Three lower bounds compared for a Coulomb-plus-quadratic potential in three dimensions

(a) A particle in three dimensions has H = −∇² + V with V = 2r² − 4/r (ħ²/2m = 1). E₀ is its lowest energy. Bound E₀ by a solvable potential, by a factorization and by Temple's inequality.
(b) E₀ is its lowest energy with angular momentum ℓ = 1. The rest is as in (a).

Bounds are rounded outwards (lower ones down, upper ones up). Gaps, percentages and ratios of misses come from the rounded numbers as printed.

(a) The ground state has no node, so work among radial states. Here ∇²ψ = ψ″ + 2ψ′/r, with weight r².

The Coulomb potential V₀ = −14/(3r) has levels eₙ = −49/(9(n + 1)²). Since
  r(V − V₀ − 9/5) = 2r³ − 9r/5 + 2/3 = 2r(r − 1/2)² + 2(r − 23/40)² + 13/2400 ≥ 0
min–max gives E₀ ≥ −49/9 + 9/5 = −164/45.

For real W(r), integrating ‖ψ′ + Wψ‖² by parts gives H = A†A + U, with A = d/dr + W and U = V + div W − W², where div W = W′ + 2W/r (it is enough to treat ψ that vanish near r = 0). As A†A ≥ 0, E₀ ≥ inf U, and a number lies under U if the difference can be written with no negative term. With W = kr + b + a/r, U = (2 − k²)r² − 2bkr − 2ak − b² + 3k + (−2ab + 2b − 4)/r + (a − a²)/r², and inf U is largest near a = 0.0137, b = 1.90 and k = 0.682. For W = 2r/3 + 23/12 + 1/(75r),
  div W = 2 + 23/(6r) + 1/(75r²) and W² = 4r²/9 + 23r/9 + 13289/3600 + 23/(450r) + 1/(5625r²)
  U = 14r²/9 − 23r/9 − 6089/3600 − 49/(225r) + 74/(5625r²)
  r²(U + 3607/1200) = 14r⁴/9 − 23r³/9 + 1183r²/900 − 49r/225 + 74/5625 = (r − 7/10)²[(14/9)(r − 17/140)² + 1/2520] + 31/18000 ≥ 0
so E₀ ≥ −3607/1200 > −3.006.

Let E₁ be the next level in this sector. The Coulomb potential V₀ = −8/r has levels eₙ = −16/(n + 1)². Since
  r(V − V₀ − 6) = 2r³ − 6r + 4 = (r − 1)²(2r + 4) ≥ 0
min–max gives E₁ ≥ −4 + 6 = 2. If E₁ ≥ ρ, then (H − E₀)(H − ρ) ≥ 0, so a state of mean energy η < ρ and variance σ² gives Temple's bounds η − σ²/(ρ − η) ≤ E₀ ≤ η.

For ψ = (1 + r)φ with φ = e^(−3r), (H + 3)ψ = (2r³ + 2r² − 6r + 2)φ. Averaging over the normalized φ², ⟨rⁿ⁺¹⟩/⟨rⁿ⟩ = (n + 3)/6, so ⟨r⟩ = 1/2, ⟨r²⟩ = 1/3, ⟨r³⟩ = 5/18, ⟨r⁴⟩ = 5/18, ⟨r⁵⟩ = 35/108 and ⟨r⁶⟩ = 35/81. Then
  ‖ψ‖² = ⟨r² + 2r + 1⟩ = 1/3 + 1 + 1 = 7/3
  (ψ, (H + 3)ψ) = ⟨2r⁴ + 4r³ − 4r² − 4r + 2⟩ = 5/9 + 10/9 − 4/3 − 2 + 2 = 1/3
  ‖(H + 3)ψ‖² = ⟨4r⁶ + 8r⁵ − 20r⁴ − 16r³ + 44r² − 24r + 4⟩ = 140/81 + 70/27 − 50/9 − 40/9 + 44/3 − 12 + 4 = 80/81
so η = −3 + (1/3)/(7/3) = −20/7 and σ² = (80/81)/(7/3) − (1/7)² = 533/1323. Thus E₀ ≥ −20/7 − (533/1323)/(2 + 20/7) = −2699/918 > −2.941.

So −2.941 ≤ E₀ ≤ −2.857, a gap of 1.5% of the kinetic energy (5.65). Numerically (uncertified) E₀ ≈ −2.8861. On the same scale the lower bounds −3.645, −3.006 and −2.941 miss it by 13%, 2.1% and 0.97%, and the upper by 0.52%. Here Temple's inequality comes 0.1199/0.0549 ≈ 2.2 times closer than the factorization.

(b) Writing ψ = rYf(r), with Y a spherical harmonic, makes f a radial function in 5 dimensions, with ∇²f = f″ + 4f′/r and weight r⁴.

The isotonic potential V₀ = 49r²/25 − 36/(25r²) has levels eₙ = (7/5)(4n + 19/5). Since
  r²(V − V₀ + 14/5) = r⁴/25 + 14r²/5 − 4r + 36/25 = (25/9)(r − 18/25)² + r⁴/25 + r²/45 ≥ 0
min–max gives E₀ ≥ 133/25 − 14/5 = 63/25.

For real W(r), integrating ‖f′ + Wf‖² by parts gives H = A†A + U, with A = d/dr + W and U = V + div W − W², where div W = W′ + 4W/r (it is enough to treat f that vanish near r = 0). With W = br + a, U = (2 − b²)r² − 2abr + 5b − a² + (4a − 4)/r, and inf U is largest near a = 1.00 and b = 1.04. For W = r + 1,
  div W = 5 + 4/r and W² = r² + 2r + 1
  U = r² − 2r + 4
  U − 3 = r² − 2r + 1 = (r − 1)² ≥ 0
so E₀ ≥ 3.

With the same comparison to V₀ = 49r²/25 − 36/(25r²), min–max gives E₁ ≥ 273/25 − 14/5 = 203/25 > 8.

For f = (1 + 3r)φ with φ = e^(−3r), (H − 3)f = (6r³ + 2r² − 36r + 30 − 4/r)φ. Averaging over the normalized φ², ⟨rⁿ⁺¹⟩/⟨rⁿ⟩ = (n + 5)/6, so ⟨1/r²⟩ = 3, ⟨1/r⟩ = 3/2, ⟨r⟩ = 5/6, ⟨r²⟩ = 5/6, ⟨r³⟩ = 35/36, ⟨r⁴⟩ = 35/27, ⟨r⁵⟩ = 35/18 and ⟨r⁶⟩ = 175/54. Then
  ‖f‖² = ⟨9r² + 6r + 1⟩ = 15/2 + 5 + 1 = 27/2
  (f, (H − 3)f) = ⟨18r⁴ + 12r³ − 106r² + 54r + 18 − 4/r⟩ = 70/3 + 35/3 − 265/3 + 45 + 18 − 6 = 11/3
  ‖(H − 3)f‖² = ⟨36r⁶ + 24r⁵ − 428r⁴ + 216r³ + 1368r² − 2176r + 1188 − 240/r + 16/r²⟩ = 350/3 + 140/3 − 14980/27 + 210 + 1140 − 5440/3 + 1188 − 360 + 48 = 572/27
so η = 3 + (11/3)/(27/2) = 265/81 and σ² = (572/27)/(27/2) − (22/81)² = 9812/6561. Thus E₀ ≥ 265/81 − (9812/6561)/(8 − 265/81) = 10187/3447 > 2.955.

So 3.000 ≤ E₀ ≤ 3.272, a gap of 5.7% of the kinetic energy (4.79). Numerically (uncertified) E₀ ≈ 3.1642. On the same scale the lower bounds 2.520, 3.000 and 2.955 miss it by 13%, 3.4% and 4.4%, and the upper by 2.3%. Here the factorization comes 0.2092/0.1642 ≈ 1.3 times closer than Temple's inequality.